Ising model on the centred square lattice: how to share the energy among clusters

The infinite centred square lattice consists of the integer points (x, y), of type A where x + y is even and B where it is odd, with metric R² = x² + y². Each site has a spin σ = ±1, and H = Σ J σᵢσⱼ − Σ h σᵢ, counting each pair once, with couplings labelled by symmetry class.

class | R² | example | pairs per site
1 | 1 | (0,0) to (1,0), A–B | 2
2 | 2 | (0,0) to (1,1), A–A | 1
2′ | 2 | (1,0) to (0,1), B–B | 1
3 | 4 | (0,0) to (2,0), A–A | 1

Bound the ground-state energy per site, E₀, for (J₁, J₂, J₂′, J₃, h) = (3, 2, 1, 2, 3), (4, 2, 1, 2, 11) and (3, 1, −1, 1, 7).

With spatial averages M = ⟨σ⟩ and C = ⟨σᵢσⱼ⟩, the energy per site is E = 2J₁C₁ + J₂C₂ + J₂′C₂′ + J₃C₃ − (1/2)hM_A − (1/2)hM_B. If a cluster's energy ε averages to E over its symmetry images, then E₀ ≥ min ε. Equal shares divide each coefficient by the number of such terms in the cluster. Optimized shares, from a linear program, move weight between terms that are congruent under the lattice's symmetries. Consistent marginals also allow differences of congruent products that are not in H, which average to zero too. Every bound is checked exactly on all states. The clusters need not be nested, and a site's letter also stands for its value.

sites | cluster | terms in M_A, M_B, C₁, C₂, C₂′, C₃ | states up to symmetry
9 | a (0,0), b (1,0), c (2,0), d (0,1), e (1,1), f (2,1), g (0,2), k (1,2), l (2,2) | 5, 4, 12, 4, 4, 4 | 102
10 | a (−1,−1), b (1,−1), c (0,0), d (1,0), e (2,0), f (−1,1), g (0,1), k (1,1), l (0,2), m (2,2) | 8, 2, 8, 9, 1, 8 | 312
13 | a (1,−1), b (0,0), c (1,0), d (2,0), e (−1,1), f (0,1), g (1,1), k (2,1), l (3,1), m (0,2), o (1,2), p (2,2), r (1,3) | 9, 4, 16, 12, 4, 8 | 1236

For (3, 2, 1, 2, 3), take σ = −1 only at (0,0), (1,0), (3,1), (1,2), (2,2), (3,3), with periods (4,0), (0,4) (16-site 2√2×2√2 cell). Its moments (M_A, M_B, C₁, C₂, C₂′, C₃) are (0, 1/2, −1/4, 0, 0, −1/2), so E₀ ≤ −13/4. The table gives a lowest state of each cluster under equal shares, and its lower bounds. Gaps, in brackets, are relative to the ordering energy (a uniformly random configuration’s energy minus this one’s), 13/4.

sites | lowest state | equal | optimized | marginals
9 | ++−+−+−++ | −21/5 (29%) | −24/7 (5.5%) | −27/8 (3.8%)
10 | +−−+−−+−−+ | −167/36 (43%) | −7/2 (7.7%) | −13/4
13 | +−+−++−++−+−+ | −4 (23%) | −27/8 (3.8%) | −13/4

So E₀ = −13/4. On 9 sites equal shares pick ++−+−+−++, which, averaged over the cluster's symmetries, gives ⟨be⟩ = −1 but ⟨ab⟩ = 0, although these are congruent. On 9 sites optimized shares still allow ++−+−+−++ (1/7), ++−−+−−++ (4/7) and ++−−−++−+ (2/7), which give ⟨bde⟩ = −5/7 but ⟨abd⟩ = −1/7.

For (4, 2, 1, 2, 11), take σ = −1 only where x − y ≡ 0 mod 4 (4-site cell). Its moments are (0, 1, 0, 0, 1, −1), so E₀ ≤ −13/2. Gaps, in brackets, are relative to the ordering energy, 13/2. An entry “same” repeats the bound to its left.

sites | lowest state | equal | optimized | marginals
9 | ++−+−+−++ | −121/15 (24%) | −20/3 (2.6%) | same
10 | ++−+−++−−+ | −55/6 (41%) | −33/5 (1.5%) | −13/2
13 | +−+−++−++−+−+ | −77/9 (32%) | −13/2 | same

So E₀ = −13/2. On 9 sites equal shares pick ++−+−+−++, which gives ⟨e⟩ = −1 but ⟨a⟩ = 0. On 10 sites optimized shares still allow +++−+−++−+ (2/5), +−−++−+++− (2/5) and −+−++++−+− (1/5), which give ⟨bl⟩ = −3/5 but ⟨ae⟩ = 1/5.

For (3, 1, −1, 1, 7), take σ = −1 only at (0,0), (1,1), (1,3), with periods (2,2), (2,−2) (8-site 2×2 cell). Its moments are (−1/2, 1, −1/2, 0, 1, 0), so E₀ ≤ −23/4. Gaps, in brackets, are relative to the ordering energy, 23/4. Consistent marginals gain nothing over optimized shares on these clusters.

sites | lowest state | equal | optimized
9 | ++−+−+−++ | −34/5 (18%) | −6 (4.3%)
10 | +−−+−−+−−+ | −295/36 (43%) | −23/4
13 | +−+−++−++−+−+ | −67/9 (29%) | −23/4

So E₀ = −23/4.

The linear programs for the two largest clusters took 0.2 s on 10 sites and 0.7 s on 13 sites.